A Delsarte–Yudin test of an extended cyclic code of length 16 and dimension 9 over GF(2) as a ground state of 1/r⁴ on S¹⁵

N = 512 classical particles lie on the unit sphere in ℝ¹⁶, and r is the chord between two. The energy E sums 1/r⁴ over all 130816 pairs, and E₀ is its minimum. The candidate is the sequences of length 15 over GF(2) that obey the linear recurrence with characteristic polynomial z⁹ + z⁸ + z⁵ + z⁴ + z³ + 1, each followed by its sum, with each symbol replaced by ±1 and the whole vector normalized.

Bounds are rounded outwards (lower ones down, upper ones up). Unlike other decimals, differences from a bound (also as percentages) use its printed value.

Words that differ in w places have the inner product 1 − (1/8)w. The code is linear, and listing it gives each word's partners as 20 at w = 4, 160 at w = 6, 150 at w = 8, 160 at w = 10, 20 at w = 12, 1 at w = 16.

With t = x·y = 1 − r²/2, a pair has f(t) = 1/(2 − 2t)². The zonal polynomials of S¹⁵ are P₁ = t, P₂ = (16t² − 1)/15, P₃ = (6t³ − t)/5, P₄ = (120t⁴ − 36t² + 1)/85, P₅ = (88t⁵ − 40t³ + 3t)/51, P₆ = (704t⁶ − 440t⁴ + 60t² − 1)/323, … Decimals are calculated from unrounded values, and then rounded.
t | partners n | f | P₂ | P₃ | P₄ | P₅
−1 | 1 | 1/16 | 1 | −1 | 1 | −1
−1/2 | 20 | 1/9 | 1/5 | −1/20 | −1/170 | 1/68
−1/4 | 160 | 4/25 | 0 | 1/32 | −5/544 | −9/2176
0 | 150 | 1/4 | −1/15 | 0 | 1/85 | 0
1/4 | 160 | 4/9 | 0 | −1/32 | −5/544 | 9/2176
1/2 | 20 | 1 | 1/5 | 1/20 | −1/170 | −1/68
So E/N = ½ Σ n f = 37559/480. The candidate's structure factors S_k = 1 + Σ n P_k are S₁ = 0, S₂ = 0, S₃ = 0, S₄ = 10/17, S₅ = 0, S₆ = 781/323, so it's a 3-design. Any configuration's S_k are sums of squares, and for h = Σ c_k P_k,
2E/N = 512c₀ − h(1) + Σ n (f − h) + Σ_(k≥1) c_k S_k.
A bound needs h ≤ f and c₁, c₂, … ≥ 0.

In an ideal 5-design, the 511 partners would have Σt = −1, Σt² = 31, Σt³ = −1, Σt⁴ = 13/3, Σt⁵ = −1. Gauss quadrature puts them at the roots of 54t³ + 18t² − 7t − 1, that is at −0.5152, −0.1193, 0.3012, with weights 39.65, 291.38, 179.96. Let h touch f nearby. The divided differences of f at −1/2, −1/2, −1/7, −1/7, 2/7, 2/7 are
order 0: 1/9, 1/9, 49/256, 49/256, 49/100, 49/100
order 1: 4/27, 259/1152, 343/1024, 4459/6400, 343/250
order 2: 371/1728, 1421/4608, 21609/25600, 50421/32000
order 3: 1813/6912, 78547/115200, 218491/128000
order 4: 92267/172800, 751513/576000
order 5: 847553/864000
Newton's products expand as
t + 1/2 = 1/2 + P₁
(t + 1/2)² = 5/16 + P₁ + (15/16) P₂
(t + 1/2)²(t + 1/7) = 3/28 + (47/84) P₁ + (15/14) P₂ + (5/6) P₃
(t + 1/2)²(t + 1/7)² = 473/9408 + (15/49) P₁ + (2517/3136) P₂ + (15/14) P₃ + (17/24) P₄
(t + 1/2)²(t + 1/7)²(t − 2/7) = 157/32928 + (107/2058) P₁ + (2397/10976) P₂ + (6935/12936) P₃ + (17/24) P₄ + (51/88) P₅
So h = 0.311904 + 0.724066 P₁ + 1.1251 P₂ + 1.31657 P₃ + (309043/288000) P₄ + 0.568513 P₅. The slack f − h = (2401/864000)(t + 1/2)²(t + 1/7)²(t − 2/7)²(413 − 353t)/(1 − t)² is nonnegative on [−1, 1). Hence E₀/N ≥ (512c₀ − h(1))/2 ≈ (512 × 0.311904 − 32763/6400)/2, and
77.287 ≤ E₀/N ≤ 78.248.

These bounds differ by 0.961, which is 32% of the 3.05 saved over random positions. Of the slack, 8.4% comes from t = −1, 1.5% from t = −1/4, 3.7% from t = 0, 1.5% from t = 1/4, 52.0% from t = 1/2 and 32.9% from S₄.

Lower degrees give 63 (degree 1, contacts at −0.002), 68.8 (degree 2, contacts at −1, 0.059), 75.9 (degree 3, contacts at −0.262, 0.231) and 76.7 (degree 4, contacts at −1, −0.21, 0.265).